Choosing among the T1 and T2′ conditions

Example 1: cyclopropanone, in the valence orbitals of 6-31G

Cyclopropanone (C₃H₄O, SMILES O=C1CC1, with its heavy atoms numbered from the left). Its nuclei are fixed at these points, in Å:
O 0 0 1.575
C2 0 0 0.385
C3 0 −0.769 −0.857
C4 0 0.769 −0.857
H5 0.903 −1.281 −1.155
H6 −0.903 −1.281 −1.155
H7 −0.903 1.281 −1.155
H8 0.903 1.281 −1.155
We keep 22 electrons in 20 localized RHF/6-31G valence orbitals, freeze 8 core electrons and leave out everything beyond the span of the intrinsic atomic orbitals (built on a minimal ANO-RCC basis). Filled in Hartree–Fock: 1 = sp(O), 2 = py(O), 3 = σ(O–C2), 4 = πx(O–C2), 5 = σ(C2–C3), 6 = σ(C2–C4), 7 = σ(C3–C4), 8 = σ(C3–H5), 9 = σ(C3–H6), 10 = σ(C4–H7), 11 = σ(C4–H8). Empty: 12 = σ*(O–C2), 13 = πx*(O–C2), 14 = σ*(C2–C3), 15 = σ*(C2–C4), 16 = σ*(C3–C4), 17 = σ*(C3–H5), 18 = σ*(C3–H6), 19 = σ*(C4–H7), 20 = σ*(C4–H8).

H is the Hamiltonian in these orbitals, defined by its integrals rounded to doubles, and E₀ is its lowest singlet energy, in this finite basis and not the continuum. Energies are in millihartree, measured from the Hartree–Fock energy, rounded to −190.63365 hartree. Hartree–Fock means the solution that our iterations reach, which need not be the lowest. Bounds are proved, rounding errors included, and other numbers are only computed. The bounds are rounded outwards, and the windows between them come from the printed numbers. A solve can stop short of its optimum, usually by under 0.1 millihartree, so two solves of the same program can differ slightly.

A lower bound L comes from a semidefinite program that writes H − L as a sum of squares, plus terms that vanish at this electron number and spin. The P, Q and G conditions supply the squares O†O in which O is a sum of terms a_p a_q (P), of terms a†_p a†_q (Q), or of terms a†_p a_q and a constant (G). The T2′ condition supplies (C + u)†(C + u) + (C + v)(C + v)†, whose three-body parts cancel. Here C is a sum of cubic terms a†_p a_q a_r, and u and v are sums of single annihilators. The T1 condition supplies C†C + CC† with C a sum of terms a_p a_q a_r. For a singlet, T1 and T2′ each split by the spin of C, into a doublet and a quartet part. The quartet part of T2′ has no u or v, so it is plain T2. The dual program minimizes the energy over one- and two-electron density matrices that give the vanishing terms a zero mean and no allowed square a negative one. No real state need have these relaxed density matrices. A square's mean is a quadratic form in its coefficients, so each condition says that this form's matrix has no negative eigenvalue. To write it, we normal-order the terms with respect to Hartree–Fock, and count distinct products of spin-orbital operators as orthonormal.

An upper bound comes from a trial state, for which we try two or more choices of orbitals and starting point, suggested by a rough solve with the whole T2′ doublet, and keep the most promising. Apart from the bound, we compute the state's second-order perturbation correction, from a random sample of its terms if there are too many to sum.

A selected-CI trial state of about 1 million determinants in localized orbitals gives E₀ ≤ −248.8, and second-order perturbation theory would lower its energy by 0.64. P, Q and G give E₀ ≥ −338.8, so the window between the bounds is 90.0 wide.

P, Q, G and the whole T2′ doublet give E₀ ≥ −252.0, a window of 3.2. All of T1 and the T2 quartet add less than 0.1 to that.

In full, the cubic conditions have 2660 rows (T1 doublet), 1140 rows (T1 quartet), 8000 rows (T2′ doublet) and 3800 rows (T2 quartet), one for each independent cubic term. We now start again without them, and add only some at a time, chosen by where their three orbital indices lie. Each round tries several additions, and keeps the one that gains most per new row. We stop after nine rounds, or sooner if we have fewer than four additions to try, or if what is left to gain is under 3% of the rise from our first bound to the whole T2′ doublet's. The sets of orbitals are these.
set | what it holds | orbitals
occupied | the filled orbitals | 1–11
empty | the empty orbitals | 12–20
π | the π bonds and antibonds | 4, 13
correlated | the orbitals whose occupation changes most in the trial state | 4–7, 13–16

Before trying a change, we find the lowest and the fifth-lowest eigenvalue of the enlarged matrix at the present relaxed density matrices, in thousandths. A negative eigenvalue is a violation, and any above −0.05 is shown as 0.

For each cubic condition we consider all its rows, those with a repeated index, and those with at least one, two or three indices in each set. A round's candidates are the ones that would add at least 20 rows and at least 25% to our cubic rows, with only one of each size for each condition. If there are more than nine, we make a quick estimate of the lowest eigenvalue with each, and try the six with the lowest ratio of that to √(new rows), and three others at random.

Round 1. We try 9 of the 50 candidates.
addition | new rows | lowest eigenvalue | fifth
(a) T1 doublet, at least one index in the occupied set | 2420 | −12.3 | −11.6
(b) T1 quartet, at least one index in the occupied set | 1056 | −6.4 | −5.7
(c) T2′ doublet, at least two indices in the occupied set | 4598 | −33.8 | −23.1
(d) T2′ doublet, at least two indices in the empty set | 3402 | −32.9 | −23.9
(e) T2′ doublet, at least one index in the empty set | 6669 | −42.7 | −33.1
(f) T2′ doublet, at least one index in the correlated set | 6272 | −40.6 | −34.0
(g) T2′ doublet, a repeated index | 1160 | −16.3 | −11.8
(h) T2′ doublet, in full | 8000 | −43.2 | −37.5
(i) T2 quartet, all three indices in the correlated set | 224 | −3.9 | −2.6
Gains (here and below, from the unrounded bounds), largest first: (h) 86.8, (e) 84.7, (f) 67.0, (c) 65.8, (d) 60.3, (a) 35.5, (g) 18.4, (b) 14.9, (i) 1.3.
We add (d), which gives E₀ ≥ −278.4, a window of 29.6.

Round 2, with 3402 rows of T2′ doublet. We try 9 of the 25 candidates.
addition | new rows | lowest eigenvalue | fifth
(a) T1 doublet, at least two indices in the correlated set | 936 | −4.6 | −2.0
(b) T1 doublet, at least one index in the correlated set | 2088 | −5.1 | −3.7
(c) T1 quartet, at least one index in the occupied set | 1056 | −4.1 | −2.1
(d) T2′ doublet, all three indices in the occupied set | 1331 | −6.0 | −3.8
(e) T2′ doublet, in full | 4598 | −13.0 | −7.8
(f) T2′ doublet, at least one index in the empty set | 3267 | −10.7 | −6.1
(g) T2′ doublet, at least one index in the π set | 1198 | −7.5 | −5.6
(h) T2′ doublet, at least two indices in the correlated set | 1504 | −8.8 | −6.1
(i) T2′ doublet, at least one index in the correlated set | 3520 | −12.0 | −7.5
Gains, largest first: (e) 26.4, (f) 24.3, (i) 20.4, (h) 12.7, (d) 7.4, (g) 6.9, (b) 2.9, (c) 2.1, (a) 0.81.
We add (h), which gives E₀ ≥ −265.7, a window of 16.9.

Round 3, with 4906 rows of T2′ doublet. We try 9 of the 15 candidates.
addition | new rows | lowest eigenvalue | fifth
(a) T1 doublet, at least one index in the occupied set | 2420 | −1.7 | −0.9
(b) T1 doublet, at least one index in the correlated set | 2088 | −1.7 | −0.4
(c) T1 doublet, in full | 2660 | −1.8 | −1.1
(d) T2′ doublet, in full | 3094 | −4.0 | −3.3
(e) T2′ doublet, at least one index in the empty set | 2163 | −3.5 | −2.5
(f) T2′ doublet, at least one index in the correlated set | 2016 | −2.8 | −2.2
(g) T2 quartet, at least two indices in the occupied set | 2189 | −0.3 | 0
(h) T2 quartet, at least two indices in the empty set | 1611 | −0.3 | 0
(i) T2 quartet, at least one index in the empty set | 3195 | −0.8 | −0.5
Gains, largest first: (d) 13.7, (e) 12.7, (f) 7.7, (c) 1.3, (a) 0.76, (i) 0.44, (b) 0.20, (g) 0.02, (h) 0.01.
We add (e), which gives E₀ ≥ −253.0, a window of 4.2.

Example 2: cyclopropanol with its C3–C4 bond stretched to 1.70 Å, in the valence orbitals of 6-31G

The definitions and methods carry over from above, with every symbol now referring to this example.

Cyclopropanol (C₃H₆O, SMILES OC1CC1, with its heavy atoms numbered from the left), with its C3–C4 bond stretched from 1.50 to 1.70 Å. Its nuclei are fixed at these points, in Å:
O −0.211 −0.113 −1.445
C2 0.451 −0.024 −0.222
C3 −0.112 0.87 0.852
C4 −0.12 −0.828 0.904
H5 −0.09 0.708 −1.933
H6 1.539 −0.027 −0.328
H7 0.554 1.357 1.538
H8 −1.082 1.305 0.701
H9 0.541 −1.283 1.616
H10 −1.089 −1.266 0.763
We keep 24 electrons in 22 localized RHF/6-31G valence orbitals, freeze 8 core electrons and leave out everything beyond the span of the intrinsic atomic orbitals (built on a minimal ANO-RCC basis). Filled in Hartree–Fock: 1 = sp(O), 2 = p(O), 3 = σ(O–C2), 4 = σ(O–H5), 5 = σ(C2–C3), 6 = σ(C2–C4), 7 = σ(C2–H6), 8 = σ(C3–C4), 9 = σ(C3–H7), 10 = σ(C3–H8), 11 = σ(C4–H9), 12 = σ(C4–H10). Empty: 13 = σ*(O–C2), 14 = σ*(O–H5), 15 = σ*(C2–C3), 16 = σ*(C2–C4), 17 = σ*(C2–H6), 18 = σ*(C3–C4), 19 = σ*(C3–H7), 20 = σ*(C3–H8), 21 = σ*(C4–H9), 22 = σ*(C4–H10).

Energies are in millihartree, measured from the Hartree–Fock energy, rounded to −191.81060 hartree.

A selected-CI trial state of about 1 million determinants in localized orbitals gives E₀ ≤ −244.4, and second-order perturbation theory would lower its energy by 0.71. P and G alone give E₀ ≥ −362.5, so the window between the bounds is 118.1 wide.

P, Q, G and the whole T2′ doublet give E₀ ≥ −247.3, a window of 2.9. All of T1 and the T2 quartet add less than 0.1 to that.

In full, the cubic conditions have 3542 rows (T1 doublet), 1540 rows (T1 quartet), 10648 rows (T2′ doublet) and 5082 rows (T2 quartet), one for each independent cubic term. The sets of orbitals are these.
set | what it holds | orbitals
occupied | the filled orbitals | 1–12
empty | the empty orbitals | 13–22
C3 | the orbitals that involve C3 | 5, 8–10, 15, 18–20
correlated | the orbitals whose occupation changes most in the trial state | 8, 18

We also try Q in every round until we add it.

Round 1. We try Q and 9 of the 51 candidates.
addition | new rows | lowest eigenvalue | fifth
(a) Q, in full | 484 | −57.4 | −13.1
(b) T1 doublet, all three indices in the C3 set | 168 | −31.5 | −11.7
(c) T1 doublet, at least one index in the correlated set | 882 | −35.1 | −13.1
(d) T1 doublet, a repeated index | 462 | −45.3 | −42.9
(e) T2′ doublet, all three indices in the C3 set | 512 | −49.3 | −20.8
(f) T2′ doublet, at least two indices in the correlated set | 248 | −17.2 | −9.9
(g) T2′ doublet, at least one index in the correlated set | 2648 | −60.4 | −24.6
(h) T2′ doublet, a repeated index | 1408 | −57.8 | −52.7
(i) T2 quartet, at least one index in the occupied set | 4632 | −18.3 | −16.9
(j) T2 quartet, at least one index in the correlated set | 1282 | −14.6 | −10.3
Gains (here and below, from the unrounded bounds), largest first: (i) 55.7, (h) 41.1, (a) 29.6, (g) 25.8, (e) 18.2, (d) 14.3, (c) 13.4, (j) 12.5, (b) 11.1, (f) 2.3.
We add (b), which gives E₀ ≥ −351.4, a window of 107.0.

Round 2, with 168 rows of T1 doublet. We try Q and 9 of the 49 candidates.
addition | new rows | lowest eigenvalue | fifth
(a) Q, in full | 484 | −53.6 | −13.4
(b) T1 doublet, at least one index in the occupied set | 3064 | −21.3 | −18.3
(c) T1 doublet, at least one index in the empty set | 2822 | −49.7 | −46.9
(d) T1 doublet, at least one index in the C3 set | 2464 | −48.6 | −32.8
(e) T1 doublet, at least one index in the correlated set | 784 | −32.2 | −12.0
(f) T1 doublet, a repeated index | 406 | −42.3 | −38.4
(g) T2′ doublet, at least one index in the correlated set | 2648 | −47.2 | −21.4
(h) T2′ doublet, a repeated index | 1408 | −55.3 | −47.0
(i) T2 quartet, at least one index in the empty set | 4290 | −18.5 | −16.6
(j) T2 quartet, at least one index in the C3 set | 3808 | −16.5 | −12.0
Gains, largest first: (i) 46.7, (c) 45.3, (b) 44.2, (h) 34.7, (d) 30.0, (a) 26.9, (j) 23.6, (g) 20.2, (f) 12.9, (e) 11.4.
We add (a), which gives E₀ ≥ −324.5, a window of 80.1.

Round 3, with 168 rows of T1 doublet and 484 rows of Q. We try 9 of the 49 candidates.
addition | new rows | lowest eigenvalue | fifth
(a) T1 doublet, at least two indices in the correlated set | 56 | −3.2 | −1.2
(b) T2′ doublet, at least two indices in the occupied set | 6048 | −33.6 | −25.8
(c) T2′ doublet, at least one index in the occupied set | 9648 | −40.3 | −33.7
(d) T2′ doublet, at least two indices in the empty set | 4600 | −33.9 | −25.5
(e) T2′ doublet, at least one index in the empty set | 8920 | −42.0 | −35.2
(f) T2′ doublet, at least one index in the correlated set | 2648 | −27.0 | −13.6
(g) T2′ doublet, in full | 10648 | −42.5 | −38.8
(h) T2 quartet, all three indices in the empty set | 450 | −3.1 | −2.2
(i) T2 quartet, all three indices in the C3 set | 224 | −2.4 | −1.2
Gains, largest first: (g) 77.2, (c) 75.8, (e) 75.8, (d) 60.1, (b) 58.8, (f) 14.0, (i) 1.1, (a) 0.34, (h) 0.26.
We add (d), which gives E₀ ≥ −264.3, a window of 19.9.

Round 4, with 168 rows of T1 doublet, 484 rows of Q and 4600 rows of T2′ doublet. We try 9 of the 23 candidates.
addition | new rows | lowest eigenvalue | fifth
(a) T1 doublet, at least one index in the occupied set | 3064 | −2.5 | −1.7
(b) T1 quartet, at least one index in the empty set | 1320 | −1.5 | −1.1
(c) T2′ doublet, all three indices in the occupied set | 1728 | −3.5 | −2.5
(d) T2′ doublet, in full | 6048 | −7.4 | −6.2
(e) T2′ doublet, at least one index in the empty set | 4320 | −5.5 | −4.6
(f) T2′ doublet, at least two indices in the C3 set | 1696 | −4.9 | −3.4
(g) T2′ doublet, at least one index in the C3 set | 4384 | −6.1 | −5.1
(h) T2′ doublet, at least one index in the correlated set | 1450 | −4.5 | −3.0
(i) T2 quartet, at least two indices in the empty set | 2190 | −0.9 | −0.4
Gains, largest first: (d) 17.0, (e) 15.7, (g) 9.2, (f) 6.1, (h) 4.0, (c) 3.8, (a) 2.3, (b) 0.64, (i) 0.25.
We add (e), which gives E₀ ≥ −248.7, a window of 4.3.

Example 3: methanediol with its C–O3–H7 angle at 80°, in the valence orbitals of 6-31G

The definitions and methods carry over from above, with every symbol now referring to this example.

Methanediol (CH₄O₂, SMILES OCO, with its heavy atoms numbered from the left), with its C–O3–H7 angle set to 80°. Its nuclei are fixed at these points, in Å:
O1 −0.086 0.214 1.15
C 0.024 −0.517 −0.032
O3 0.07 0.292 −1.165
H4 0.676 0.801 1.231
H5 0.946 −1.113 −0.059
H6 −0.846 −1.188 −0.044
H7 −0.789 0.551 −0.809
We keep 20 electrons in 16 localized RHF/6-31G valence orbitals, freeze 6 core electrons and leave out everything beyond the span of the intrinsic atomic orbitals (built on a minimal ANO-RCC basis). Filled in Hartree–Fock: 1 = sp(O1), 2 = p(O1), 3 = σ(O1–C), 4 = σ(O1–H4), 5 = σ(C–O3), 6 = σ(C–H5), 7 = σ(C–H6), 8 = sp(O3), 9 = p(O3), 10 = σ(O3–H7). Empty: 11 = σ*(O1–C), 12 = σ*(O1–H4), 13 = σ*(C–O3), 14 = σ*(C–H5), 15 = σ*(C–H6), 16 = σ*(O3–H7).

Energies are in millihartree, measured from the Hartree–Fock energy, rounded to −189.77583 hartree.

A selected-CI trial state of about 1 million determinants in localized orbitals gives E₀ ≤ −157.7, and second-order perturbation theory would lower its energy by 0.02. P and G alone give E₀ ≥ −233.2, so the window between the bounds is 75.5 wide.

P, Q, G and the whole T2′ doublet give E₀ ≥ −158.9, a window of 1.2. All of T1 and the T2 quartet add less than 0.1 to that.

In full, the cubic conditions have 1360 rows (T1 doublet), 560 rows (T1 quartet), 4096 rows (T2′ doublet) and 1920 rows (T2 quartet), one for each independent cubic term. The sets of orbitals are these.
set | what it holds | orbitals
occupied | the filled orbitals | 1–10
empty | the empty orbitals | 11–16
O1 | the orbitals that involve O1 | 1–4, 11, 12
correlated | the orbitals whose occupation changes most in the trial state | 11, 13

We also try Q in every round until we add it.

Round 1. We try Q and 9 of the 38 candidates.
addition | new rows | lowest eigenvalue | fifth
(a) Q, in full | 256 | −59.9 | −10.4
(b) T1 doublet, all three indices in the O1 set | 70 | −18.5 | −3.4
(c) T1 doublet, at least one index in the correlated set | 450 | −41.1 | −9.1
(d) T1 doublet, a repeated index | 240 | −49.2 | −34.6
(e) T1 quartet, at least one index in the occupied set | 540 | −8.5 | −6.3
(f) T2′ doublet, all three indices in the O1 set | 216 | −48.6 | −16.3
(g) T2′ doublet, at least two indices in the correlated set | 176 | −5.2 | −3.3
(h) T2′ doublet, a repeated index | 736 | −61.3 | −57.5
(i) T2 quartet, all three indices in the O1 set | 90 | −15.0 | −6.5
(j) T2 quartet, in full | 1920 | −19.7 | −16.9
Gains (here and below, from the unrounded bounds), largest first: (j) 44.7, (a) 37.9, (h) 36.4, (c) 13.0, (f) 12.2, (d) 11.9, (e) 7.4, (i) 7.3, (b) 3.0, (g) 2.7.
We add (a), which gives E₀ ≥ −195.3, a window of 37.6.

Round 2, with 256 rows of Q. We try 9 of the 38 candidates.
addition | new rows | lowest eigenvalue | fifth
(a) T1 quartet, at least one index in the occupied set | 540 | −4.9 | −3.2
(b) T2′ doublet, all three indices in the occupied set | 1000 | −5.5 | −2.9
(c) T2′ doublet, at least two indices in the occupied set | 2800 | −18.5 | −12.1
(d) T2′ doublet, at least one index in the occupied set | 3880 | −25.9 | −19.3
(e) T2′ doublet, all three indices in the O1 set | 216 | −5.0 | −3.3
(f) T2′ doublet, at least one index in the correlated set | 1352 | −14.0 | −10.6
(g) T2′ doublet, a repeated index | 736 | −12.1 | −8.2
(h) T2′ doublet, in full | 4096 | −26.1 | −21.3
(i) T2 quartet, at least one index in the occupied set | 1830 | −9.6 | −8.2
Gains, largest first: (h) 36.5, (d) 35.8, (c) 29.1, (i) 18.2, (f) 14.9, (g) 9.2, (a) 4.2, (e) 1.2, (b) 0.86.
We add (g), which gives E₀ ≥ −186.2, a window of 28.5.

Round 3, with 256 rows of Q and 736 rows of T2′ doublet. We try 9 of the 28 candidates.
addition | new rows | lowest eigenvalue | fifth
(a) T1 doublet, at least one index in the O1 set | 1030 | −4.2 | −3.0
(b) T2′ doublet, at least two indices in the occupied set | 2340 | −13.0 | −8.0
(c) T2′ doublet, at least one index in the occupied set | 3240 | −14.1 | −11.7
(d) T2′ doublet, at least two indices in the O1 set | 1020 | −6.0 | −4.6
(e) T2′ doublet, at least one index in the O1 set | 2640 | −10.6 | −8.8
(f) T2′ doublet, at least one index in the correlated set | 1176 | −11.1 | −7.7
(g) T2′ doublet, in full | 3360 | −14.3 | −11.9
(h) T2 quartet, at least two indices in the occupied set | 1320 | −5.1 | −3.6
(i) T2 quartet, at least one index in the occupied set | 1830 | −5.2 | −4.1
Gains, largest first: (g) 27.3, (c) 27.2, (b) 23.4, (f) 19.7, (e) 17.7, (i) 10.5, (d) 8.7, (h) 8.1, (a) 3.4.
We add (f), which gives E₀ ≥ −166.5, a window of 8.8.

Round 4, with 256 rows of Q and 1912 rows of T2′ doublet. We try 9 of the 19 candidates.
addition | new rows | lowest eigenvalue | fifth
(a) T1 doublet, at least two indices in the occupied set | 930 | −0.9 | 0
(b) T1 doublet, at least one index in the occupied set | 1290 | −1.9 | −0.8
(c) T1 doublet, at least one index in the O1 set | 1030 | −0.7 | −0.3
(d) T2′ doublet, at least two indices in the occupied set | 1800 | −4.5 | −2.2
(e) T2′ doublet, at least one index in the occupied set | 2160 | −4.7 | −2.9
(f) T2′ doublet, at least one index in the empty set | 1464 | −4.4 | −2.6
(g) T2′ doublet, at least one index in the O1 set | 1680 | −2.4 | −1.9
(h) T2′ doublet, in full | 2184 | −4.8 | −2.9
(i) T2 quartet, at least one index in the O1 set | 1470 | −0.5 | −0.3
Gains, largest first: (h) 7.7, (e) 7.6, (f) 7.5, (d) 6.6, (g) 3.6, (b) 0.98, (i) 0.20, (c) 0.16, (a) 0.09.
We add (f), which gives E₀ ≥ −159.0, a window of 1.3.